Overlapping pair projectors on a graph of six sites and seven bonds

Each site has d states, and Pᵢⱼ projects two sites on the pair state (i,j) = Σₖ|kk⟩/√d. Enclose the lowest eigenvalue E₀ of
  (a) H = −P₁₂ − P₁₃ − P₂₃ − P₃₄ − P₄₅ − P₄₆ − P₅₆, with d = 4
  (b) H = −2P₁₂ − 2P₁₃ − 2P₂₃ − 3P₃₄ − 2P₄₅ − 2P₄₆ − 2P₅₆, with d = 4
  (c) H = −2P₁₂ − 2P₁₃ − 2P₂₃ − P₃₄ − 2P₄₅ − 2P₄₆ − 2P₅₆, with d = 5

Bounds, including intermediate ones, are rounded outwards (lower ones down, upper ones up). Percentages come from the rounded numbers as printed.

(a) Giving each term its own lowest eigenvalue, E₀ ≥ −7. Two projectors that share a site obey PP′P = P/d², so their ranges overlap by 1/d. Divide each bond's coupling into weights w for its two ends. Around one site, Σ wP is then at most the top eigenvalue of the Gram matrix with diagonal w and other entries √(ww′)/d. That matrix is diagonal plus rank one, so a number λ, no less than any w, is at least that eigenvalue if Σ w/(dλ − (d − 1)w) ≤ 1. Split −H into the left sides of
  (1/2)P₁₂ + (1/2)P₁₃ ≤ 0.625, as 0.5/1 + 0.5/1 = 1
  (1/2)P₁₂ + (1/2)P₂₃ ≤ 0.625, as 0.5/1 + 0.5/1 = 1
  (1/2)P₁₃ + (1/2)P₂₃ + (1/2)P₃₄ ≤ 0.75, as 0.5/1.5 + 0.5/1.5 + 0.5/1.5 = 1
  (1/2)P₃₄ + (1/2)P₄₅ + (1/2)P₄₆ ≤ 0.75, as 0.5/1.5 + 0.5/1.5 + 0.5/1.5 = 1
  (1/2)P₄₅ + (1/2)P₅₆ ≤ 0.625, as 0.5/1 + 0.5/1 = 1
  (1/2)P₄₆ + (1/2)P₅₆ ≤ 0.625, as 0.5/1 + 0.5/1 = 1
So E₀ ≥ −4.

For an upper bound, take 4a + b + c with a = (1,2)(3,4)(5,6), b = (1,2)(3,5)(4,6), c = (1,3)(2,4)(5,6). Two such products, drawn together, form loops, and overlap by d^(loops − pairs). Pᵢⱼ multiplies that by 1 if i and j are an odd number of steps apart on a loop, by 1/d if an even number, and by 1/d² if on different loops. So
  ⟨a|H|a⟩ = −(3 + 4/16) = −13/4
  ⟨a|b⟩ = 1/4, ⟨a|H|b⟩ = −(1/4)(4 + 1/4 + 2/16) = −35/32
  ⟨a|c⟩ = 1/4, ⟨a|H|c⟩ = −(1/4)(4 + 1/4 + 2/16) = −35/32
  ⟨b|H|b⟩ = −(2 + 5/16) = −37/16
  ⟨b|c⟩ = 1/16, ⟨b|H|c⟩ = −(1/16)(5 + 2/4) = −11/32
  ⟨c|H|c⟩ = −(2 + 5/16) = −37/16
and ⟨H⟩ = [16·(−13/4) + 8·(−35/32) + 8·(−35/32) − 37/16 + 2·(−11/32) − 37/16]/[16 + 8·(1/4) + 8·(1/4) + 1 + 2·(1/16) + 1] = −399/118 ≤ −3.3813.

Hence −4 ≤ E₀ ≤ −3.3813, a gap of 21% of the trial energy's depth below the spectrum's mean (at −7/16). Numerically (uncertified) E₀ ≈ −3.5245, so the lower bound has 77% of the slack.

(b) Term by term, E₀ ≥ −15. Split −H into the left sides of
  P₁₂ + P₁₃ ≤ 1.25, as 1/2 + 1/2 = 1
  P₁₂ + P₂₃ ≤ 1.25, as 1/2 + 1/2 = 1
  P₁₃ + P₂₃ + (3/2)P₃₄ ≤ 1.83, as 1/4.32 + 1/4.32 + 1.5/2.82 ≤ 0.9949
  (3/2)P₃₄ + P₄₅ + P₄₆ ≤ 1.83, as 1.5/2.82 + 1/4.32 + 1/4.32 ≤ 0.9949
  P₄₅ + P₅₆ ≤ 1.25, as 1/2 + 1/2 = 1
  P₄₆ + P₅₆ ≤ 1.25, as 1/2 + 1/2 = 1
So E₀ ≥ −8.66.

For an upper bound, take 5a + b + c with a = (1,2)(3,4)(5,6), b = (1,2)(3,5)(4,6), c = (1,3)(2,4)(5,6). So
  ⟨a|H|a⟩ = −(7 + 8/16) = −15/2
  ⟨a|b⟩ = 1/4, ⟨a|H|b⟩ = −(1/4)(9 + 2/4 + 4/16) = −39/16
  ⟨a|c⟩ = 1/4, ⟨a|H|c⟩ = −(1/4)(9 + 2/4 + 4/16) = −39/16
  ⟨b|H|b⟩ = −(4 + 11/16) = −75/16
  ⟨b|c⟩ = 1/16, ⟨b|H|c⟩ = −(1/16)(11 + 4/4) = −3/4
  ⟨c|H|c⟩ = −(4 + 11/16) = −75/16
and ⟨H⟩ = [25·(−15/2) + 10·(−39/16) + 10·(−39/16) − 75/16 + 2·(−3/4) − 75/16]/[25 + 10·(1/4) + 10·(1/4) + 1 + 2·(1/16) + 1] = −1977/257 ≤ −7.6926.

Hence −8.66 ≤ E₀ ≤ −7.6926, a gap of 14% of the trial energy's depth below the spectrum's mean (at −15/16). Numerically E₀ ≈ −7.8769, so the lower bound has 81% of the slack.

(c) Term by term, E₀ ≥ −13. Split −H into the left sides of
  P₁₂ + P₁₃ ≤ 1.2, as 1/2 + 1/2 = 1
  P₁₂ + P₂₃ ≤ 1.2, as 1/2 + 1/2 = 1
  P₁₃ + P₂₃ + (1/2)P₃₄ ≤ 1.26, as 1/2.3 + 1/2.3 + 0.5/4.3 ≤ 0.9859
  (1/2)P₃₄ + P₄₅ + P₄₆ ≤ 1.26, as 0.5/4.3 + 1/2.3 + 1/2.3 ≤ 0.9859
  P₄₅ + P₅₆ ≤ 1.2, as 1/2 + 1/2 = 1
  P₄₆ + P₅₆ ≤ 1.2, as 1/2 + 1/2 = 1
So E₀ ≥ −7.32.

For an upper bound, take 3a + b + c with a = (1,2)(3,4)(5,6), b = (1,2)(3,5)(4,6), c = (1,2)(3,6)(4,5). So
  ⟨a|H|a⟩ = −(5 + 8/25) = −133/25
  ⟨a|b⟩ = 1/5, ⟨a|H|b⟩ = −(1/5)(7 + 2/5 + 4/25) = −189/125
  ⟨a|c⟩ = 1/5, ⟨a|H|c⟩ = −(1/5)(7 + 2/5 + 4/25) = −189/125
  ⟨b|H|b⟩ = −(4 + 9/25) = −109/25
  ⟨b|c⟩ = 1/5, ⟨b|H|c⟩ = −(1/5)(6 + 3/5 + 4/25) = −169/125
  ⟨c|H|c⟩ = −(4 + 9/25) = −109/25
and ⟨H⟩ = [9·(−133/25) + 6·(−189/125) + 6·(−189/125) − 109/25 + 2·(−169/125) − 109/25]/[9 + 6·(1/5) + 6·(1/5) + 1 + 2·(1/5) + 1] = −3227/575 ≤ −5.6121.

Hence −7.32 ≤ E₀ ≤ −5.6121, a gap of 34% of the trial energy's depth below the spectrum's mean (at −13/25).